A moment hierarchy for spins 1/2 on an octahedron with a bridging site beside each edge

All 18 sites have spin s = 1/2. H = Σ J Sᵢ·Sⱼ over 36 bonds:
J = 2 on 1–7, 1–8, 1–9, 1–10, 2–7, 2–11, 2–12, 2–13, 3–8, 3–11, 3–14, 3–15, 4–9, 4–14, 4–16, 4–17, 5–10, 5–12, 5–16, 5–18, 6–13, 6–15, 6–17, 6–18
J = −1 on 1–2, 1–3, 1–4, 1–5, 2–3, 2–5, 2–6, 3–4, 3–6, 4–5, 4–6, 5–6
It has 262,144 states and 48 site symmetries. Enclose its ground-state energy E₀.

Bounds are rounded outwards (lower ones down, upper ones up). Gaps and percentages come from the printed bounds.

Luttinger–Tisza. As a matrix, J + diag(μ) ⪰ 0 for μ = 12 on {1…6} and 4 on {7…18}. Then H + ½Σ μSᵢ² is a sum of squares, and E₀ ≥ −½Σ μ s(s+1) = −½(6×12×0.75 + 12×4×0.75) ≥ −45.000. With s² instead, unentangled states have ⟨H⟩ ≥ −15.000.

Or split H into solvable pieces and their symmetry images, and add up the minima. S(A) sums the spins on the sites A:
  2 S₁·S(7,8,9,10) ≥ −2×(1/2)×(2 + 1) = −3 [6 images]
  −S₁·S₂ ≥ −(1/2)×(1/2) = −0.25; likewise S₁·S₃, S₁·S₄, S₁·S₅, S₂·S₃, S₂·S₅, S₂·S₆, S₃·S₄, S₃·S₆, S₄·S₅, S₄·S₆ and S₅·S₆
So E₀ ≥ −6×3 − 12×0.25 = −21. Luttinger–Tisza's optimum would make 2 S₁·S(7,8,9,10) ≈ −6.0, below its minimum.

Matrix-product states of spin 3 keeping 10, 30, 100 and 136 multiplets (3 s) certify E₀ ≤ −19.305, −19.398, −19.399 and −19.399. From below, minimize ⟨H⟩ over moments that obey ⟨O†O⟩ ≥ 0 for O in a growing span of operators, and two commutator conditions that any ground state meets. Quadratics are Sᵢ·Sⱼ, Sᵢ×Sⱼ and the symmetric traceless tensors SᵢᵃSⱼᵇ. Gaps are relative to the best trial energy, −19.399:
  the identity and the 18 spins, which is Luttinger–Tisza with the best μ (9 moments, <0.1 s): E₀ ≥ −45.000, gap 132%
  + quadratics on the 36 bonds (54 moments, 0.1 s): E₀ ≥ −20.663, gap 6.5%
  + quadratics on 123 pairs within distance 2 (246 moments, 0.5 s): E₀ ≥ −19.609, gap 1.1%
  + quadratics on all 153 pairs (258 moments, 0.6 s): E₀ ≥ −19.542, gap 0.74%
  + ⟨[H, Sᵢ·Sⱼ×Sₖ]⟩ = 0 (258 moments, 0.5 s): E₀ ≥ −19.526, gap 0.65%
  + ⟨[O†, [H, O]]⟩ ≥ 0 (258 moments, 2 s): E₀ ≥ −19.464, gap 0.34%
  + Sᵢ(Sⱼ·Sₖ) and Sᵢ·Sⱼ×Sₖ on connected sites (1263 moments, 7 s): E₀ ≥ −19.413, gap 0.072%
So −1.0785 ≤ E₀/18 ≤ −1.0777. Entanglement gains at least −15 + 19.399 = 4.399, and the enclosure's width, 0.014, is 0.32% of that.

The quadratics gain 25.458 in reaching −19.542. That bound falls to −19.588 (under 1% of the gain lost) without Sᵢ·Sⱼ, falls to −19.587 (under 1% of the gain lost) without Sᵢ×Sⱼ and falls to −19.545 (under 1% of the gain lost) without the tensors.

Uncertified mean ⟨Sᵢ·Sⱼ⟩ in the last relaxation (trial state in brackets), for 147 of the 153 pairs:
  distance 1: 0.199 (0.199) on 12 pairs like 1–2, −0.355 (−0.354) on 24 pairs like 1–7
  distance 2: 0.175 (0.175) on 3 pairs like 1–6, −0.212 (−0.212) on 24 pairs like 1–11, −0.199 (−0.200) on 24 pairs like 1–13, 0.233 (0.233) on 24 pairs like 7–8, 0.230 (0.230) on 12 pairs like 7–9
  distance 3: 0.213 (0.214) on 24 pairs like 7–14
The pieces' gap of 8.3% arises as the trial state's unrounded correlations give 2 S₁·S(7,8,9,10) ≈ −2.84 against −3 and −S₁·S₂ ≈ −0.20 against −0.25.

With ⟨H⟩ at most the trial energy, quadratics and commutators certify that in any ground state ⟨Sᵢ·Sⱼ⟩, averaged over the 12 pairs like 1–2, is in [0.187, 0.206], out of [−0.75, 0.25]. Likewise 11.4 ≤ S(S+1) ≤ 12.4, so the total spin is 3. As no loop is frustrated, Lieb–Mattis agrees.